Bounds on the charge gap of a C₁₄H₁₄ non-Kekulé diradical with one hexagon in the Hubbard model

The molecule is C₁₄H₁₄, with the SMILES [CH2]C1=CC(=C)C(=C)C(C(=C)C=C)=C1[CH2]. Its 14 carbons, numbered in that order, have one π orbital each, and the 14 bonds are 1–2–3–4–5, 6–7, 8–9–10, 11–12, 13–14, 2–13, 4–6, 6–8, 8–13 and 9–11. The Hamiltonian is H = −t Σ hᵢⱼ + U Σ nᵢ↑nᵢ↓, where hᵢⱼ = Σσ (c†ᵢσ cⱼσ + h.c.) hops along a bond. Here t = 1 and U = 4, so energies are in units of t.

E(N) is the lowest energy of this finite lattice model with N π electrons and any spin. We bound Δ = E(15) + E(13) − 2E(14), the model's ionization energy less its electron affinity.

Bounds are rounded outwards (lower ones down, upper ones up). Differences and percentages come from the printed numbers.

The Hückel levels are ±2.4136, ±1.8086, ±1.6180, ±1.2154, ±0.6529, ±0.6180 and 0 (twice), so 14 free electrons leave an open shell, with two in the two orbitals at 0. The graph is bipartite, so particle–hole symmetry gives E(15) = E(13) + 4.

energy | N = 13 | N = 14 | N = 15 | second difference
free electrons | −16.6530 | −16.6530 | −16.6530 | 0.0000
least interaction energy | 0 | 0 | 4 | 4
best determinant found (upper bounds) | −7.289 | −6.418 | −3.289 | 2.258
matrix-product state (upper bounds) | −8.936 | −7.736 | −4.936 | 1.600

To prove Δ > 0, lower bounds on E(13) and E(15) must add up to more than 2×(−7.736) = −15.472. For each N we minimize ⟨H⟩ over moments for which ⟨A†B⟩ is a positive semidefinite matrix and ⟨A†(Σnᵢ − N)⟩ = 0, averaging over the symmetry (1↔5, 2↔4, 6↔13, 7↔14), and verify the dual solution in interval arithmetic. For N = 13 and 15 every multiplet has a member with total Sᶻ = ½, so that is fixed too. Rung 0 draws A and B from 1, cᵢσ, nᵢ, nᵢ↑nᵢ↓, cᵢ↑cᵢ↓ and the spins Sᵢ, and each later rung adds a family, all together with adjoints, spin-rotated images and i ↔ j.

rung | added | most moments | seconds | E(13) ≥ | E(14) ≥ | E(15) ≥ | Δ ≥ | Δ ≤
0 | – | 733 | 1.4 | −16.654 | −16.654 | −12.654 | −13.836 | 19.436
1 | nᵢ↓cᵢ↑ on the 14 atoms | 1055 | 1.8 | −10.444 | −9.051 | −6.444 | −1.416 | 4.230
2 | Sᶻᵢcⱼ↑ + S⁻ᵢcⱼ↓ on the 14 bonds | 2202 | 11 | −9.721 | −8.308 | −5.721 | 0.030 | 2.744
3 | c†ⱼ↓cᵢ↑cᵢ↓ on the 14 bonds | 3944 | 47 | −9.669 | −8.296 | −5.669 | 0.134 | 2.720

Rung 2 is the first to prove Δ > 0. By the last, 14 electrons are favoured over both 13 and 15 for every chemical potential between −7.736 + 9.669 = 1.933 and −5.669 + 7.736 = 2.067. The last brackets on the three energies are 0.733, 0.560 and 0.733 wide, which makes that on Δ 2.586 wide, or 162% of the trial states' |Δ|.

Rung 2 gives these bounds when it is told less about the sector.

rung 2 with | E(13) ≥ | E(14) ≥ | E(15) ≥ | Δ ≥ | Δ ≤
no condition on Sᶻ | −9.771 | −8.308 | −5.771 | −0.070 | 2.744
only ⟨Σnᵢ⟩ = N | −9.771 | −8.308 | −5.771 | −0.070 | 2.744

These are some of the last rung's uncertified moments, with the symmetry-averaged trial states' in brackets.

moment | N = 13 | N = 14 | N = 15
⟨n₁⟩ | 0.944 (0.977) | 1.000 (1.000) | 1.056 (1.023)
⟨n₂⟩ | 0.912 (0.971) | 1.000 (1.000) | 1.088 (1.029)
⟨n₃⟩ | 0.913 (0.974) | 1.000 (1.000) | 1.087 (1.026)
⟨n₆⟩ | 0.912 (0.894) | 1.000 (1.000) | 1.088 (1.106)
⟨n₇⟩ | 0.940 (0.903) | 1.000 (1.000) | 1.060 (1.097)
⟨n₈⟩ | 0.887 (0.779) | 1.000 (1.000) | 1.113 (1.221)
⟨n₉⟩ | 0.913 (0.899) | 1.000 (1.000) | 1.087 (1.101)
Σ⟨nᵢ↑nᵢ↓⟩ | 0.957 (1.097) | 1.227 (1.306) | 1.957 (2.097)

For other values of U rung 2 gives:

U | E(13) | E(14) | E(15) | Δ ≥ | trial Δ | Δ ≤
1 | [−14.143, −13.964] | [−13.785, −13.601] | [−13.143, −12.966] | −0.084 | 0.272 | 0.640
2 | [−12.243, −11.838] | [−11.493, −11.150] | [−10.243, −9.838] | −0.186 | 0.624 | 1.310
8 | [−7.239, −6.169] | [−5.063, −4.449] | [0.761, 1.831] | 2.420 | 4.560 | 5.788
16 | [−5.439, −4.351] | [−2.720, −2.320] | [10.561, 11.648] | 9.762 | 11.937 | 12.737